Ground state of 23 particles with the Riesz repulsion 1/r² on an open cylinder

23 identical classical particles lie on the cylinder ρ = 1, 0 ≤ z ≤ 4 (ρ is the distance from the z axis). Each of the 253 pairs adds v = 1/r², with r the straight-line distance. Enclose the lowest energy E₀ over all configurations.

Bounds are rounded outwards (lower ones down, upper ones up) after allowing for numerical error, which can move even a round value. Gaps come from the printed bounds.

The tangent in r² at r = 3.23 gives v ≥ 0.1917 − 0.0091874r² (rounded outwards). All points lie in a ball of squared radius 5, so Σ_pairs r² ≤ 2645, and E₀ ≥ 24.1. A regular 23-gon at ρ = 1 has the distances 0.272, 0.54, 0.797, 1.039, 1.262, 1.462, 1.634, 1.776, 1.885, 1.958, 1.995. Unrounded, they give v = 13.5, 3.43, 1.58, 0.926, 0.628, 0.468, 0.375, 0.317, 0.282, 0.261, 0.251, so E₀ ≤ 507.

The best of 600 numerical descents (point group C1), with its particles grouped by place on the meridian, and with distances and energies from the unrounded positions:
particles | ρ | z | azimuths φ (°) | nearest r | Σv within
6 | 1 | 0 | 0 59 119 178 239 297 | 0.98 to 0.99 | 8.761
4 | 1 | 1.02 to 1.35 | 77 148 217 330 | 1.14 to 1.17 | 2.755
2 | 1 | 1.74 to 1.81 | 20 276 | 1.15 to 1.16 | 0.402
5 | 1 | 2.55 to 2.95 | 43 108 178 246 325 | 1.14 to 1.24 | 4.896
6 | 1 | 4 | 14 77 136 195 255 314 | 0.98 to 1 | 8.760
Pairs between rows add 8.922 (1 with 2), 2.525 (1 with 3), 3.212 (1 with 4), 2.012 (1 with 5), 4.031 (2 with 3), 5.170 (2 with 4), 2.457 (2 with 5), 4.077 (3 with 4), 1.803 (3 with 5), 10.391 (4 with 5). The total, verified and rounded up, gives E₀ ≤ 70.18.

Let K(x, x′) = Σ_m K_m(s, s′) cos m(φ − φ′), s being the place on the meridian. If each K_m is a positive semidefinite form in a few functions of s, then Σ_ij K, with i = j included, is a sum of squares. Subtracting it and sharing the one-body terms among the pairs gives E₀ ≥ 253 min [v − 2K(x, x′) + W(x) + W(x′)] with W = −K(x, x)/22. With functions adapted to the trial configuration above, a semidefinite program picks K at sampled positions, and the minimum is then bounded rigorously on small cells that cover all positions. Its dual, the relaxed optimum, is a pair distribution that no configuration need have. The table gives its (uncertified) particle count and mean z in zones cut midway between the rows above. Gaps are relative to 23a|v′(a)| = 46.1, with a = 0.999 the median nearest distance.
functions for m = 0, 1, … | relaxed optimum | lower bound | gap | seconds
5 3 1 | 8.27 at ≈0, 1.42 at 1.16, 2.11 at 1.72, 3 at 2.63, 8.2 at 4 | 52.8 | 38% | 5.5
6 5 4 1 | 7.29 at ≈0, 2.58 at 1.22, 1.71 at 1.75, 4.16 at 2.59, 7.26 at 4 | 63.76 | 14% | 7.0
8 7 6 5 4 1 | 6.45 at ≈0, 3.65 at 1.21, 1.59 at 1.74, 4.87 at 2.68, 6.44 at 4 | 68.87 | 2.8% | 7.0
11 10 9 9 8 6 5 | 6.21 at ≈0, 4.51 at 1.25, 1.25 at 1.91, 4.82 at 2.72, 6.21 at 4 | 69.98 | 0.43% | 19
13 12 11 11 10 9 7 6 2 | 6.27 at ≈0, 4.82 at 1.29, 0.67 at 1.94, 4.97 at 2.7, 6.27 at 4 | 70.01 | 0.37% | 28

A harmonic costs nothing on a thin ring where its own sum vanishes. On the trial's first row of 6, the unrounded angles give Σ_ij cos m(φ − φ′) = 0.001, 0.005, 0.04, 0.02, 0.02, 35.69, 0.07, 0.08 for m = 1 to 8. Of the best kernel's gap of 0.17 (with shares from unrounded values), 39% is the trial's Σ_ij K, led by m = 0 (14%), m = 2 (6%), m = 1 (6%) and m = 5 (4%). Passing from sampled positions to whole cells loses 19%, and the rest is pairs above the minimum.

The number n of particles with 0.5 < z < 3.5 is 11 in the trial and 10.46 in the best kernel's relaxed optimum. Once n is fixed, pairs with two, one or no particles there can have separate minima. For n = 11 a new kernel gives 55 × 0.27961 + 132 × 0.28164 + 66 × 0.26528 ≥ 70.06. One more kernel is made for n = 0 to 10 together and one for n = 12 to 23 together (79 s in all), and each n takes the best bound from any kernel, the earlier ones included:
n | E, at least
0 to 8 | 70.88
9 | 70.49
10 | 70.08
11 | 70.06
12 | 70.45
13 | 71.01
14 to 23 | 71.56
Bounds above 70.18 rule out all but n = 10 and 11 for a ground state. In all, 70.06 ≤ E₀ ≤ 70.18, a gap of 0.26% against the tangent's 100%.